Density-matrix bounds for the 1-aminovinyl radical (H₂CCNH₂) as it twists about C2–N, (7e, 6o)

The model geometry is C1, with these bond lengths in Å: C1–C2 1.33; C2–N 1.34; C1–H1 1.10; C1–H2 1.09; N–H3 1.01; N–H4 1.01. Angles: N–C2–C1 135°, H1–C1–C2 122°, H2–C1–C2 121°, H3–N–C2 122°, H4–N–C2 121°. Dihedrals: N–C2–C1–H1 −17°, H2–C1–C2–N 165°, H3–N–C2–C1 −34°, H4–N–C2–C1 153°. From there the two halves turn rigidly about C2–N, until the dihedral C1–C2–N–H3 is θ = 0°, 30°, 60°, 90°, 120°, 150° and 180°. At each point H is the Coulomb Hamiltonian of 7 electrons in the 6 natural orbitals of a doublet CASSCF/def2-SVP solution, with 8 inner orbitals kept full. This finite model is defined by its integrals in double precision, and its lower bounds say nothing about the continuum.

Orbitals at 30° (main atomic weights):
1: π(C2–N); N 2p 86%, C2 2p 12%
2: σ(C2–N); N 2p 46%, C2 2p 28%
3: π(C1–C2); C1 2p 58%, C2 2p 37%
4: on C2; C2 2p 73%, C2 2s 15%
5: π*(C1–C2); C2 2p 51%, C1 2p 40%
6: σ*(C2–N); C2 2p 34%, N 2p 26%, C2 2s 20%

E(θ) is H's lowest doublet eigenvalue, in millihartree (mEh) from −132.313 hartree. The correlation energy will mean its depth below Φ, the high-spin determinant of these orbitals with most weight in that state. How do the lower bounds hold up along this path, and what do they prove about its shape?

Energy bounds are rounded outwards (lower ones down, upper ones up). The gaps and percentages that follow come from the printed numbers.

⟨H⟩ is linear in the one- and two-electron density matrices (the moments), so its minimum under conditions that every state obeys is a lower bound, here certified in interval arithmetic. The minimizing moments are called the optimum. With annihilators a, occupations n = a†a and their total N, ⟨B†B⟩ ≥ 0 for any linear combination B of monomials aa (D), a†a† (Q) or a†a (G). For aaa (T1) or a†aa (T2), the three-electron terms cancel in ⟨B†B + BB†⟩ ≥ 0. With S_z = S = 1/2, the sum rules are ⟨X(N↑ − 4)⟩ = ⟨X(N↓ − 3)⟩ = ⟨XS₊⟩ = 0 for X = 1 or a†a.

Full CI gives the trial state Ψ, which is numerically exact, so the gaps below are the lower bounds' own slack.
θ | natural occupations | weight of Φ | correlation energy | E ≤
0° | 1.99 1.98 1.93 1.00 0.08 0.02 | 0.95 | 51.4 | −55.117
30° | 1.99 1.98 1.92 1.00 0.08 0.02 | 0.95 | 51.4 | −51.804
60° | 1.99 1.98 1.91 1.00 0.09 0.02 | 0.94 | 53.7 | −51.960
90° | 1.99 1.99 1.90 1.00 0.10 0.02 | 0.94 | 54.7 | −52.505
120° | 1.99 1.98 1.91 1.01 0.09 0.02 | 0.94 | 54.2 | −56.864
150° | 1.99 1.98 1.92 1.01 0.08 0.02 | 0.95 | 53.5 | −59.772
180° | 1.99 1.98 1.93 1.00 0.08 0.02 | 0.95 | 51.3 | −55.344

Lower bounds, with each gap as a share of the correlation energy:
θ | DQ | DQG | DQG+T1 | DQG+T1+T2
0° | −138.4 (162%) | −57.91 (5.4%) | −55.837 (1.4%) | −55.169 (0.10%)
30° | −130.7 (153%) | −54.69 (5.6%) | −52.510 (1.4%) | −51.853 (0.095%)
60° | −127.9 (141%) | −55.07 (5.8%) | −52.684 (1.3%) | −52.011 (0.095%)
90° | −119.1 (122%) | −55.74 (5.9%) | −53.113 (1.1%) | −52.549 (0.080%)
120° | −135.1 (144%) | −59.87 (5.5%) | −57.549 (1.3%) | −56.917 (0.098%)
150° | −148.5 (166%) | −62.65 (5.4%) | −60.532 (1.4%) | −59.833 (0.11%)
180° | −138.5 (162%) | −58.14 (5.5%) | −56.065 (1.4%) | −55.396 (0.10%)
mean seconds | 0.4 | 0.6 | 1.0 | 6.7

Next is the DQG optimum, uncertified. An eigenvalue is the least value of a condition's mean square over B with coefficients of norm 1 (– if above −10⁻⁵).
θ | DQG gap | largest difference from Ψ's occupations | T1 eigenvalue | T2 eigenvalue | gap closed by T1
0° | 2.793 | 0.0034 | −0.0037 | −0.0059 | 74%
30° | 2.886 | 0.0032 | −0.0034 | −0.0054 | 76%
60° | 3.11 | 0.0041 | −0.0031 | −0.0048 | 77%
90° | 3.235 | 0.0054 | −0.0036 | −0.0050 | 81%
120° | 3.006 | 0.0043 | −0.0033 | −0.0048 | 77%
150° | 2.878 | 0.0029 | −0.0033 | −0.0051 | 74%
180° | 2.796 | 0.0034 | −0.0037 | −0.0059 | 74%

At 30°, Ψ has the leading weights |222100⟩ 0.945, |220120⟩ 0.033, |221110⟩ 0.0084 (digits are occupations of that point's natural orbitals, in order). The DQG optimum violates T2, for example on orbitals 3 [π(C1–C2)], 4 [on C2] and 5 [π*(C1–C2)]. Take B₁ = a†₃↑a₅↓a₄↓ and B₂ = a†₅↑a₄↓a₃↓ (braces are anticommutators).
rounded mean of | Ψ | DQG
{B₁†, B₁} = (1−n₃↑)n₄↓n₅↓ + n₃↑(1−n₄↓)(1−n₅↓) = n₃↑ − n₃↑n₄↓ − n₃↑n₅↓ + n₄↓n₅↓ | 0.9524 | 0.9557
{B₂†, B₂} = n₃↓n₄↓(1−n₅↑) + (1−n₃↓)(1−n₄↓)n₅↑ | 0.0348 | 0.0326
{B₁†, B₂} = [n₄↓ + (1−n₄↓)]a†₅↑a†₅↓a₃↓a₃↑ = a†₅↑a†₅↓a₃↓a₃↑ | −0.1785 | −0.1804
In the last column the cross term's size exceeds the Cauchy–Schwarz limit √(0.9557×0.0326) = 0.1765. For B = B₁ + 5B₂, ⟨B†B + BB†⟩ = 0.9557 + 25×0.0326 − 10×0.1804 = −0.0333, against 0.0374 in Ψ. Alone, this 2×2 block gives E ≥ −54.67, closing 0.7% of the gap.

That optimum also violates T1, for example on orbitals 3 [π(C1–C2)], 4 [on C2] and 5 [π*(C1–C2)]. Take B₁ = a₅↓a₅↑a₄↓ and B₂ = a₄↓a₃↓a₃↑.
rounded mean of | Ψ | DQG
{B₁†, B₁} = n₄↓n₅↑n₅↓ + (1−n₄↓)(1−n₅↑)(1−n₅↓) = 1 − n₄↓ − n₅↑ − n₅↓ + n₄↓n₅↑ + n₄↓n₅↓ + n₅↑n₅↓ | 0.9505 | 0.9523
{B₂†, B₂} = n₃↑n₃↓n₄↓ + (1−n₃↑)(1−n₃↓)(1−n₄↓) | 0.0349 | 0.0329
{B₁†, B₂} = [n₄↓ + (1−n₄↓)]a†₅↑a†₅↓a₃↓a₃↑ = a†₅↑a†₅↓a₃↓a₃↑ | −0.1785 | −0.1804
In the last column the cross term's size exceeds the Cauchy–Schwarz limit √(0.9523×0.0329) = 0.1770. For B = B₁ + 5B₂, ⟨B†B + BB†⟩ = 0.9523 + 25×0.0329 − 10×0.1804 = −0.0292, against 0.0380 in Ψ. Alone, this 2×2 block gains next to nothing.

At 90°, where the DQG gap is largest in mEh, Ψ has the leading weights |222100⟩ 0.935, |220120⟩ 0.042, |221110⟩ 0.011. The DQG optimum violates T1, for example on orbitals 1 [π(C2–N)], 3 [π(C1–C2)] and 4 [π*(C2–N)]. For B = a₄↓a₃↓a₁↓, {B†, B} = n₁↓n₃↓n₄↓ + (1−n₁↓)(1−n₃↓)(1−n₄↓) = 1 − n₁↓ − n₃↓ − n₄↓ + n₁↓n₃↓ + n₁↓n₄↓ + n₃↓n₄↓ has the mean 0.0003 in Ψ, but −0.0009 in that optimum. Alone, this inequality gives E ≥ −55.72, closing 0.6% of the gap.

That optimum also violates T2, for example on orbitals 2 [σ(C2–N)], 3 [π(C1–C2)], 5 [π*(C1–C2)] and 6 [σ*(C2–N)]. Take B₁ = a†₂↑a₆↑a₃↓ and B₂ = a†₂↑a₅↑a₂↓.
rounded mean of | Ψ | DQG
{B₁†, B₁} = (1−n₂↑)n₃↓n₆↑ + n₂↑(1−n₃↓)(1−n₆↑) = n₂↑ − n₂↑n₃↓ − n₂↑n₆↑ + n₃↓n₆↑ | 0.0578 | 0.0572
{B₂†, B₂} = (1−n₂↑)n₂↓n₅↑ + n₂↑(1−n₂↓)(1−n₅↑) | 0.0022 | −0.0001
{B₁†, B₂} = [(1−n₂↑) + n₂↑]a†₃↓a†₆↑a₅↑a₂↓ = a†₃↓a†₆↑a₅↑a₂↓ | −0.0049 | −0.0076
The last column's −0.0001 for B₂ is already impossible, and the cross term makes it worse. For B = B₁ + 5B₂, ⟨B†B + BB†⟩ = 0.0572 − 25×0.0001 − 10×0.0076 = −0.0213, against 0.0638 in Ψ. Alone, this 2×2 block gains next to nothing.

At 180°, Ψ has the leading weights |222100⟩ 0.949, |220120⟩ 0.030, |221110⟩ 0.0049. The DQG optimum violates T1, for example on orbitals 3 [π(C1–C2)], 4 [on C2] and 5 [π*(C1–C2, C2–N)]. Take B₁ = a₅↓a₅↑a₄↓ and B₂ = a₄↓a₃↓a₃↑.
rounded mean of | Ψ | DQG
{B₁†, B₁} = n₄↓n₅↑n₅↓ + (1−n₄↓)(1−n₅↑)(1−n₅↓) = 1 − n₄↓ − n₅↑ − n₅↓ + n₄↓n₅↑ + n₄↓n₅↓ + n₅↑n₅↓ | 0.9538 | 0.9560
{B₂†, B₂} = n₃↑n₃↓n₄↓ + (1−n₃↑)(1−n₃↓)(1−n₄↓) | 0.0312 | 0.0287
{B₁†, B₂} = [n₄↓ + (1−n₄↓)]a†₅↑a†₅↓a₃↓a₃↑ = a†₅↑a†₅↓a₃↓a₃↑ | −0.1689 | −0.1706
In the last column the cross term's size exceeds the Cauchy–Schwarz limit √(0.9560×0.0287) = 0.1656. For B = B₁ + 5B₂, ⟨B†B + BB†⟩ = 0.9560 + 25×0.0287 − 10×0.1706 = −0.0325, against 0.0448 in Ψ. Alone, this 2×2 block gives E ≥ −58.11, closing 1.1% of the gap.

One point's lower bound and another's upper bound enclose E(30°) − E(150°), which the trial energies put at 7.968.
conditions | at least | at most | width over that
DQG | −54.69 − (−59.772) = 5.082 | −51.804 − (−62.65) = 10.846 | 72%
DQG+T1 | −52.510 − (−59.772) = 7.262 | −51.804 − (−60.532) = 8.728 | 18%
DQG+T1+T2 | −51.853 − (−59.772) = 7.919 | −51.804 − (−59.833) = 8.029 | 1.4%
DQG+T1 proves that 150° is the lowest of these points in this orbital space, whereas DQG cannot rule out 120°.